Band bottom of a tetragonal array of antidots with space group P4₂2₁2

A particle in the infinite continuum has H = −∇²/(4π²) + V. The cell is spanned by perpendicular vectors of lengths 1, 1 and 0.8. With centres in fractional coordinates, V = 20 in balls of radius 0.17 centred at (1/8, 3/4, 0.3), (1/4, 3/8, 0.8), (1/4, 7/8, 0.7), (3/8, 1/4, 0.2), (5/8, 3/4, 0.2), (3/4, 1/8, 0.7), (3/4, 5/8, 0.8) and (7/8, 1/4, 0.3); and V = 0 elsewhere. Bound its least energy E₀.

Bounds are rounded outwards (lower ones down, upper ones up), and each term in a sum's upper bound is rounded up. Percentage widths come from the printed numbers.

The balls fill f = 8×(4π/3)×0.17³/0.8 ≈ 0.205795 of the cell. So ⟨V⟩ ≈ 4.1159, its variance is σ² ≈ 65.38, and 0 ≤ E₀ ≤ 4.12. Wave vectors are listed in the reciprocal basis, so exp(2πi G·r) is periodic for integers G = (h, j, l), and |G|² = h² + j² + 1.5625l². The ground state is periodic, and every wave but the constant has kinetic energy t = |G|² ≥ 1. Temple's bound fails, since 1 doesn't exceed ⟨V⟩. Capping all those t at 1 lowers H to 1 + V minus the projector on the constant. So E is a lower bound if 1 + V − E is positive, with harmonic mean at least 1. At E = 0.19 that mean is 1/(0.205795/20.81 + 0.794205/0.81) ≈ 1.010.

The Fourier coefficients are V(G) = V f F S, where F = 3(sin x − x cos x)/x³ at x = 2π|G| × radius, and S is the mean of exp(−2πi G·r) over the centres. Let w sum |V(G)|² over a set of equivalent G, so that by Parseval the w total σ². Among the first shells, it vanishes for (1, 0, 0), (0, 0, 1) and (1, 1, 0). Off the constant, H ≥ t, so by the Schur complement any E below 1 with Σ w/(t − E) ≤ ⟨V⟩ − E is a lower bound. Try E = −3.32, with F and w calculated from unrounded values:

G | count | t | x | F | S | w | w/(t + 3.32) ≤
(1, 0, 1) | 8 | 2.5625 | 1.71 | 0.737 | −0.109 | 0.878 | 0.150
(1, 1, 1) | 8 | 3.5625 | 2.02 | 0.648 | −0.219 | 2.72 | 0.396
(2, 0, 0) | 4 | 4 | 2.14 | 0.612 | −0.5 | 6.346 | 0.867
(2, 1, 0) | 8 | 5 | 2.39 | 0.534 | 0.5 | 9.670 | 1.163
(2, 0, 1) | 8 | 5.5625 | 2.52 | 0.493 | −0.476i | 7.462 | 0.841

The remaining 38.304, or 59% of σ², has t ≥ 6.25 and adds at most 4.003. The total, 7.420, is under ⟨V⟩ − E ≥ 7.435, so E₀ ≥ −3.32, which is worse than 0.19, and even than min V.

Now keep all waves below t = Λ, and write [g] for a function's matrix in them. Schur's bound subtracts ([V²] − [V]²)/(Λ − E) from [V]. Capping the kinetic energy at Λ replaces [V] by [1/(Λ + V − E)]⁻¹ − Λ + E, since a positive g is at least [1/g]⁻¹. Either way, E is a lower bound if t plus that matrix has no eigenvalue below E.

waves | Λ | Ritz (upper) | Schur | capped | width/(⟨V⟩ − E₀) | time
1 | 1 | 4.12 | −5.68 | 0.19 | 137% | 5 ms
19 | 3.56 | 2.84 | −4.26 | 0.63 | 77% | 7 ms
47 | 6.25 | 1.72 | −1.52 | 0.90 | 29% | 13 ms
153 | 13 | 1.36 | 0.60 | 1.05 | 11% | 0.1 s
395 | 24.25 | 1.29 | 1.04 | 1.13 | 5.6% | 1.2 s
1011 | 45 | 1.245 | 1.162 | 1.184 | 2.1% | 12 s

So 1.184 ≤ E₀ ≤ 1.245. The table's percentages take ⟨V⟩ − E₀ as 2.8709. From 153 waves on, the width falls about as Λ^−1.3. The Ritz state has kinetic energy 0.82, and 2.1% of its weight in the balls, which fill 21%.

Second-order perturbation theory has Σw/t ≈ 0.343 + 0.764 + 1.587 + 1.934 + 1.341, plus at most 6.129. Its energy, in [−7.99, −1.85], is provably too low.

At other strengths:

V scaled by | ⟨V⟩ | capped, one wave | E₀ from 395 waves
−1 | −4.12 | −19.22 | [−14.64, −14.17]
0.25 | 1.03 | 0.17 | [0.630, 0.656]
1 | 4.12 | 0.19 | [1.13, 1.29]
4 | 16.46 | 0.20 | [1.43, 1.86]